Lower bounds from smaller clusters, for charges (+6, −3, −1, −2) of masses (10, 10, 1, 1)

Four point charges move in continuous three-dimensional space, with H = Σ pᵢ²/2mᵢ + Σᵢ<ⱼ qᵢqⱼ/rᵢⱼ and ħ = 1. Particles 1 to 4 have charges +6, −3, −1, −2 and masses 10, 10, 1, 1. E is the bottom of the spectrum, at zero total momentum. Labels such as 12 name groups of particles. Bound E by splitting H.

Bounds are rounded outwards (lower ones down, upper ones up). Gaps, and percentages of them, come from the printed numbers.

If H is split into pieces, E is at least the sum of their ground energies. An attraction −g/r with kinetic energy νk²/2, where the momentum k is conjugate to the separation, has the ground energy −g²/(2ν). An isolated pair has ν = 1/mᵢ + 1/mⱼ:
attracting pairs | g | ν | energy alone
12 | 18 | 0.2 | −810
13 | 6 | 1.1 | −16.36
14 | 12 | 1.1 | −65.45

Drop the repulsions (23, 24, 34) and divide each particle's kinetic energy equally among its attractions. Rounded down, the pairs get ν₁₂ = 2/15; ν₁₃ = ν₁₄ = 31/30, so E ≥ −½[324/(2/15) + 36/(31/30) + 144/(31/30)] ≥ −1302.1. Better, particle 1 gives all to 12. Then ν₁₂ = 0.2; ν₁₃ = ν₁₄ = 1, and E ≥ −½[324/0.2 + 36/1 + 144/1] = −900.0.

At zero total momentum p₁ can be eliminated, and any combination Σcₙpₙ with cⱼ − cᵢ = 1 (and c₁ = 0) is conjugate to the separation of i and j. A semidefinite program picks
k₁₂ = p₂ + 0.488p₃ + 0.461p₄, ν₁₂ = 0.1996
k₁₃ = 0.002p₂ + p₃ + 0.011p₄, ν₁₃ = 1.049
k₁₄ = 0.007p₂ + 0.042p₃ + p₄, ν₁₄ = 1.055
To three decimals, Σνk² is 0.2p₂² + 1.098p₃² + 1.098p₄² + 0.2p₂·p₃ + 0.199p₂·p₄ + 0.202p₃·p₄, and twice the kinetic energy is 0.2p₂² + 1.1p₃² + 1.1p₄² + 0.2p₂·p₃ + 0.2p₂·p₄ + 0.2p₃·p₄. Unrounded, the latter minus the former is positive semidefinite. So E ≥ −½[324/0.1996 + 36/1.049 + 144/1.055] ≥ −897.1.

A triple can also keep part of a repulsion. Each takes a positive part of the kinetic form, which fixes its three ν (rounded here, with their shares of the isolated values; the rest of each is spent in triples that lack that pair). Its energy is at least inf (hφ)/φ for its Hamiltonian h and any φ > 0 (Barta). Here log φ is a polynomial of 255 terms in compactified distances, and Bernstein expansions verify the infimum. With optimized shares:
123: potential −1.98/r₁₂ − 3.06/r₁₃ + 3/r₂₃, with ν₁₂ = 0.02200 (11%), ν₁₃ = 0.05254 (4.8%), ν₂₃ = 0.03714 (3.4%). Its pair 13 alone would have −89.11, and the triple is above −89.77.
124: potential −16.02/r₁₂ − 10.8/r₁₄ + 6/r₂₄, with ν₁₂ = 0.1780 (89%), ν₁₄ = 0.9034 (82%), ν₂₄ = 0.9008 (82%). Its pair 12 alone would have −720.9, and the triple is above −735.66.
134: potential −2.94/r₁₃ − 1.2/r₁₄ + 2/r₃₄, with ν₁₃ = 1.0104 (92%), ν₁₄ = 0.1926 (18%), ν₃₄ = 1.0762 (54%). Its pair 13 alone would have −4.28, and the triple is above −4.37.
So E ≥ −89.77 − 735.66 − 4.37 ≥ −829.8.

From above, 200 correlated Gaussians give E ≤ −827.8, in ball arithmetic. Relative to that energy:
pieces | E ≥ | gap | seconds
pairs, equal shares | −1302.1 | 57% | –
pairs, tuned shares | −900.0 | 8.7% | –
pairs, mixed momenta | −897.1 | 8.4% | 0.03
triples | −829.8 | 0.24% | 52
Thus −829.8 ≤ E ≤ −827.8, from the row for triples. Triples close 97% of the gap that pairs leave.

The rest is uncertified. The triples' own trial energies add up to −827.7, so all of their gap could come from bounding them, and not from the splitting. With the repulsions dropped, the best triples would give about −895. In the Gaussian state the repulsion is 3.99 (23), 34.0 (24) and 2.36 (34), or 58% of the pairs' gap of 69.3. Each triple's mean in that state exceeds its bound. The last column is the loss, relative to |E|, of the best splitting without that triple and its copies.
triple | mean | excess, over all copies | loss without it
123 | −89.13 | 0.64 | 1.2%
124 | −734.42 | 1.24 | 6.2%
134 | −4.30 | 0.07 | under 0.5%

The relaxations' optimal ⟨1/r⟩, beside the Gaussian state's:
pairs | coupling | pairs' optimum | triples' optimum | Gaussians
12 | −18 | 90.2 | 90 | 90.0
13 | −6 | 5.72 | 1.2 | 1.33
14 | −12 | 11.4 | 5.7 | 5.69
23 | +3 | dropped | 1.2 | 1.33
24 | +6 | dropped | 5.7 | 5.66
34 | +2 | dropped | 1.1 | 1.18